Bounds on the charge dispersion of a superconducting island with Josephson energy −25 cos φ − 0.4 cos 2φ

A superconducting island has H = 4(n − g)² + V in units of its charging energy e²/2C, with V = −25 cos φ − 0.4 cos 2φ. The phase φ has period 2π, and n = −i d/dφ counts Cooper pairs, with no cut-off. The offset charge is g. V has a local minimum of −25.4 at φ = 0; a local maximum of 24.6 at φ = π. Bound the charge dispersion, Δ, which is the ground energy at g = ½ minus that at g = 0.

Bounds, including derived ones, are rounded outwards (lower ones down, upper ones up). Percentages and the relative width of Δ's interval come from the printed numbers.

Gauging g away makes ψ periodic at g = 0 and antiperiodic at g = ½. Let E₀ be the lowest periodic level, and E₊ and E₋ the lowest even and odd antiperiodic ones, so that Δ = min(E₊, E₋) − E₀. In z = cos φ, V = −0.8z² − 25z + 0.4. Each of these states has the sign of a known function G, so μₜ = ∫zᵗ Gψ dφ are moments of a positive measure (Handy and Bessis). Write (H − E)Gh = GR, with primes for d/dz. Then ∫GRψ = 0 for h = zᵗ is their recursion, and their Hankel minors are nonnegative.
For E₀, with G = 1 and μ₀ = 1:
  R = (4z² − 4)h″ + 4zh′ + (−0.8z² − 25z + 0.4 − E)h
  −0.8μₜ₊₂ − 25μₜ₊₁ + [0.4(10t² + 1) − E]μₜ − 4t(t − 1)μₜ₋₂ = 0
  μ₂ = 0.5 − 1.25E − 31.25μ₁
  μ₃ = (−250 + 625E + 15713μ₁ − 20Eμ₁)/16
  μ₄ = (31266 − 79805E + 100E² − 2005125μ₁ + 5000Eμ₁)/64
  μ₂ − μ₁² = 0.5 − 1.25E − 31.25μ₁ − μ₁² ≥ 0
For E₊, with G = cos(φ/2) and μ₀ = 1:
  R = (4z² − 4)h″ + (8z − 4)h′ + (−0.8z² − 25z + 1.4 − E)h
  −0.8μₜ₊₂ − 25μₜ₊₁ + [0.2(20t² + 20t + 7) − E]μₜ − 4tμₜ₋₁ − 4t(t − 1)μₜ₋₂ = 0
  μ₂ = 1.75 − 1.25E − 31.25μ₁
  μ₃ = (−955 + 625E + 15813μ₁ − 20Eμ₁)/16
  μ₄ = (122291 − 80805E + 100E² − 2040765μ₁ + 5000Eμ₁)/64
  μ₂ − μ₁² = 1.75 − 1.25E − 31.25μ₁ − μ₁² ≥ 0
For E₋, with G = sin(φ/2) and μ₀ = 1:
  R = (4z² − 4)h″ + (8z + 4)h′ + (−0.8z² − 25z + 1.4 − E)h
  −0.8μₜ₊₂ − 25μₜ₊₁ + [0.2(20t² + 20t + 7) − E]μₜ + 4tμₜ₋₁ − 4t(t − 1)μₜ₋₂ = 0
  μ₂ = 1.75 − 1.25E − 31.25μ₁
  μ₃ = (−795 + 625E + 15813μ₁ − 20Eμ₁)/16
  μ₄ = (102291 − 80805E + 100E² − 2039485μ₁ + 5000Eμ₁)/64
  μ₂ − μ₁² = 1.75 − 1.25E − 31.25μ₁ − μ₁² ≥ 0

An h with R > 0 contradicts this, and so excludes E. For G = 1 and E = −18.403,
  h = −z⁸ − 1000z⁶ − 6000z⁵ − 24000z⁴ − 70200z³ − 131600z² − 135400z − 55940
  h′ = −8z⁷ − 6000z⁵ − 30000z⁴ − 96000z³ − 210600z² − 263200z − 135400
  h″ = −56z⁶ − 30000z⁴ − 120000z³ − 288000z² − 421200z − 263200
  R = 0.8z¹⁰ + 25z⁹ + 525.197z⁸ + 29800z⁷ + 6621z⁶ − 56658z⁵ − 6992z⁴ + 31149.4z³ + 1677.2z² − 4226.2z + 960.18
R is positive for −1 < z < 1, with minimum 230 at z ≈ −0.671. Here h < 0, so the local energy E + R/h is below E, and E₀ < −18.403.
For G = cos(φ/2) and E = −18.414,
  h = z⁸ + 1000z⁶ + 6000z⁵ + 28000z⁴ + 96000z³ + 215000z² + 272200z + 141860
  h′ = 8z⁷ + 6000z⁵ + 30000z⁴ + 112000z³ + 288000z² + 430000z + 272200
  h″ = 56z⁶ + 30000z⁴ + 120000z³ + 336000z² + 576000z + 430000
  R = −0.8z¹⁰ − 25z⁹ − 492.186z⁸ − 29832z⁷ + 15190z⁶ + 38084z⁵ − 17208z⁴ − 10616z³ + 5522z² + 470.8z + 2014.04
R is positive for −1 < z < 1, with minimum 1200 at z ≈ −0.805. As h > 0 too, the local energy E + R/h exceeds E, and E₊ > −18.414 (Barta).
The table has the best bounds found as more moments are used, each with an exactly checked h. Diagonalization guides the search for E.

moments up to | E₀ | E₊ | E₋ | Δ | seconds
z⁴ | [−19.9, −14.7] | [−19.3, −16.4] | [−9.8, 0.4] | ≤ 3.5 | 0.06
z⁶ | [−18.47, −18.33] | [−18.428, −18.378] | [−5.28, −4.93] | ≤ 0.092 | 0.07
z⁸ | [−18.4091, −18.4078] | [−18.40848, −18.40814] | [−5.0834, −5.0803] | ≤ 0.00096 | 0.09
z¹⁰ | [−18.4084444, −18.4084397] | [−18.40833729, −18.4083362] | [−5.081713, −5.0817021] | [0.00010241, 0.00010820] | 0.1
z¹² | [−18.408442088, −18.408442078] | [−18.408336834, −18.408336831] | [−5.081706884, −5.081706865] | [0.000105244, 0.000105257] | 0.1

The last interval for Δ has a width of 1.2×10⁻⁴ times its midpoint. At g = ½ the ground state is even about φ = 0 in this gauge, and the first excitation energy lies in [13.326629947, 13.326629969].

The same method gives Δ as the capacitance is scaled, with V and the unit of energy kept. The factors 2 and 3 were not tried, as diagonalization gives too small a Δ there. The semiclassical estimate is 2ω exp(−S)/√(eπ), where ω is a well's harmonic quantum and S the action under the barrier at ω/2 above the minimum.

factor | Δ | ω | S | estimate | against the nearer bound
0.5 | [0.00793694, 0.00793725] | 20.63 | 7.322 | 0.00933 | 18% above
1 | [0.000105244, 0.000105257] | 14.59 | 11.345 | 1.18×10⁻⁴ | 12% above